Order of two Bloch levels at Γ in a tetragonal lattice with space group P4₃2₁2

A particle in the infinite continuum has H = −∇² + V, with

V = −0.8 C₁ − 0.6 C₂
C₁ = sin x cos z − sin x sin z + sin y cos z + sin y sin z
C₂ = sin(x + y) cos z + sin(x − y) sin z

The coordinates are the phases bᵢ·r of the cell's reciprocal basis, so ∇² = ∂x² + ∂y² + 0.75∂z², with energies in units of ħ²b₁²/2m. Reciprocal vectors G = (h, j, l) have integer entries, and |G|² = h² + j² + 0.75l².

At Bloch vector k = (0, 0, 0), sector A is even under (x, y, z) → (−y, −x, −z + π), and odd under (−x + π, y + π, −z + 3π/2). Sector B is even under (y + π, −x + π, z + π/2), and odd under (−x + π, y + π, −z + 3π/2). Bound their lowest levels, E_A and E_B, and Δ = E_B − E_A.

Bounds are rounded outwards (lower ones down, upper ones up). Percentages, and bounds on Δ for this V, come from the printed numbers.

Term by term V ≥ −(0.8×4 + 0.6×2) = −4.4, and subdividing the cell proves V ≥ v = −1.92.

Sector A has symmetrized waves of kinetic energy 1, 1.75, 2, …, of which twelve are needed.

function | kinetic energy t | mean square
f₁ = cos x + cos y | 1 | 1
f₂ = sin x cos z + sin x sin z + sin y cos z − sin y sin z | 1.75 | 1
f₃ = sin(x + y) cos z − sin(x − y) sin z | 2.75 | 1/2
f₄ = cos 2z | 3 | 1/2
f₅ = cos x sin 2z − cos y sin 2z | 4 | 1/2
f₆ = sin 2x cos z − sin 2x sin z + sin 2y cos z + sin 2y sin z | 4.75 | 1
f₇ = cos 2x cos y + cos x cos 2y | 5 | 1/2
f₈ = sin(2x + y) cos z + sin(2x − y) sin z + sin(x + 2y) cos z + sin(x − 2y) sin z | 5.75 | 1
f₉ = sin 2x sin 2y | 8 | 1/4
f₁₀ = sin 2x sin y cos 2z + sin x sin 2y cos 2z | 8 | 1/4
f₁₁ = cos 2x cos y sin 2z − cos x cos 2y sin 2z | 8 | 1/4
f₁₂ = cos 2x cos 2y cos 2z | 11 | 1/8

C₁f₁ = f₃ + (1/2) f₆
C₂f₁ = (1/2) f₂ + (1/2) f₈
Vf₁ = −0.3 f₂ − 0.8 f₃ − 0.4 f₆ − 0.3 f₈
C₁f₃ = (1/2) f₁ + (1/2) f₅ − (1/2) f₇ + (1/2) f₁₀ + (1/2) f₁₁
C₂f₃ = (1/2) f₄ + (1/2) f₉ − (1/2) f₁₂
Vf₃ = −0.4 f₁ − 0.3 f₄ − 0.4 f₅ + 0.4 f₇ − 0.3 f₉ − 0.4 f₁₀ − 0.4 f₁₁ + 0.3 f₁₂

So f₁ has energy θ = 1, and squared couplings (after normalization) w₂ = 0.3² = 0.09, w₃ = 0.8²/2 = 0.32, w₆ = 0.4² = 0.16 and w₈ = 0.3² = 0.09. Orthogonal to f₁ and f₃, H ≥ t + v ≥ 1.75 − 1.92 = −0.17. So E = −0.26 is a lower bound if the Schur complement of H − E on f₁ and f₃ is nonnegative. Each other function lowers that by at most the product of its couplings over t + v − E, which leaves [[a, b], [b, c]], with
a = 1.26 − 0.09/0.09 − 0.16/3.09 − 0.09/4.09 ≥ 0.186
c = 1.505 − 0.045/1.34 − 0.08/2.34 − 0.08/3.34 − 0.1025/6.34 − 0.01125/9.34 ≥ 1.395
b = −0.4
As a > 0 and ac ≥ b², E_A ≥ −0.26. From above, f₁ + u f₃ has energy (1 − 0.8 u + 1.375 u²)/(1 + 0.5 u²), and u = 0.42 gives E_A ≤ 0.84.

Sector B starts at t = 1, 1.75, 2.75, …, of which eleven are needed.

function | t | mean square
g₁ = cos x − cos y | 1 | 1
g₂ = sin x cos z + sin x sin z − sin y cos z + sin y sin z | 1.75 | 1
g₃ = sin(x + y) sin z − sin(x − y) cos z | 2.75 | 1/2
g₄ = cos x sin 2z + cos y sin 2z | 4 | 1/2
g₅ = sin 2x cos z − sin 2x sin z − sin 2y cos z − sin 2y sin z | 4.75 | 1
g₆ = cos 2x cos y − cos x cos 2y | 5 | 1/2
g₇ = sin(2x + y) cos z + sin(2x − y) sin z − sin(x + 2y) cos z − sin(x − 2y) sin z | 5.75 | 1
g₈ = cos 2x cos 2z − cos 2y cos 2z | 7 | 1/2
g₉ = sin 2x sin y cos 2z − sin x sin 2y cos 2z | 8 | 1/4
g₁₀ = cos 2x cos y sin 2z + cos x cos 2y sin 2z | 8 | 1/4
g₁₁ = sin 2x sin 2y sin 2z | 11 | 1/8

C₁g₁ = g₃ + (1/2) g₅
C₂g₁ = −(1/2) g₂ + (1/2) g₇
Vg₁ = 0.3 g₂ − 0.8 g₃ − 0.4 g₅ − 0.3 g₇
C₁g₃ = (1/2) g₁ + (1/2) g₄ + (1/2) g₆ + (1/2) g₉ − (1/2) g₁₀
C₂g₃ = (1/2) g₈ + (1/2) g₁₁
Vg₃ = −0.4 g₁ − 0.4 g₄ − 0.4 g₆ − 0.3 g₈ − 0.4 g₉ + 0.4 g₁₀ − 0.3 g₁₁

Here θ = 1, and w₂ = 0.3² = 0.09, w₃ = 0.8²/2 = 0.32, w₅ = 0.4² = 0.16 and w₇ = 0.3² = 0.09. Keeping g₁ and g₃, with E = −0.26 below 1.75 − 1.92:
a = 1.26 − 0.09/0.09 − 0.16/3.09 − 0.09/4.09 ≥ 0.186
c = 1.505 − 0.08/2.34 − 0.08/3.34 − 0.045/5.34 − 0.08/6.34 − 0.01125/9.34 ≥ 1.424
b = −0.4
As a > 0 and ac ≥ b², E_B ≥ −0.26. From above, g₁ + u g₃ has energy (1 − 0.8 u + 1.375 u²)/(1 + 0.5 u²), and u = 0.42 gives E_B ≤ 0.84.

So far −1.1 ≤ Δ ≤ 1.1, which leaves the order open. Now let P project on a sector's n functions of least kinetic energy, listed above or not. Ritz's upper bound ignores the rest. Schur's lower bound keeps the couplings to them, but lowers V to −1.92 among them. Aronszajn's lowers W = V + 1.92 ≥ 0 to WP(PWP)⁻¹PW, and also bounds the second level, which Temple's inequality needs.

sector | n | Ritz (upper) | Schur | Aronszajn | Temple | (upper − best lower)/splitting | time
A | 1 | 1.00 | −0.27 | −0.21 | no bound | 1161% | 4 ms
A | 3 | 0.80 | 0.23 | 0.34 | no bound | 441% | 3 ms
A | 7 | 0.603 | 0.565 | 0.568 | 0.311 | 34% | 3 ms
A | 16 | 0.5799 | 0.5773 | 0.5775 | 0.5456 | 2.3% | 4 ms
A | 36 | 0.577926 | 0.577906 | 0.577906 | 0.577378 | 0.019% | 6 ms
A | 81 | 0.57790822 | 0.57790819 | 0.57790819 | 0.57790725 | 2.9×10⁻⁵% | 13 ms
B | 1 | 1.00 | −0.27 | −0.21 | no bound | 1161% | 4 ms
B | 3 | 0.76 | 0.63 | 0.64 | 0.36 | 115% | 4 ms
B | 7 | 0.703 | 0.672 | 0.673 | 0.591 | 29% | 4 ms
B | 16 | 0.68287 | 0.68197 | 0.68200 | 0.67524 | 0.83% | 5 ms
B | 38 | 0.6821387 | 0.6821344 | 0.6821345 | 0.6820719 | 0.0040% | 8 ms
B | 84 | 0.68213490 | 0.68213488 | 0.68213488 | 0.68213474 | 1.9×10⁻⁵% | 16 ms

Hence 0.10422666 ≤ Δ ≤ 0.10422671, and A is lower. Among all the levels at this k (uncertified), E_A is band 4 and E_B is band 5.

First-order perturbation theory gives Δ = 0, missing the splitting. Second order gives 1 − 0.09/0.75 − 0.32/1.75 − 0.16/3.75 − 0.09/4.75 ≈ 0.6355 for A, which is provably too high, by about 55% of |Δ|. For B it gives 1 − 0.09/0.75 − 0.32/1.75 − 0.16/3.75 − 0.09/4.75 ≈ 0.6355, which is provably too low, by about 45% of |Δ|.

By Hellmann–Feynman, ⟨C⟩ is a level's slope in that term's amplitude. Every term has mean 0 in f₁ and g₁. The means in the converged states are uncertified.

term | mean in state A | in state B
C₁ | 0.74 | 0.46
C₂ | 0.48 | 0.33

Removing any one term leaves a proved |Δ| ≤ 0.000001.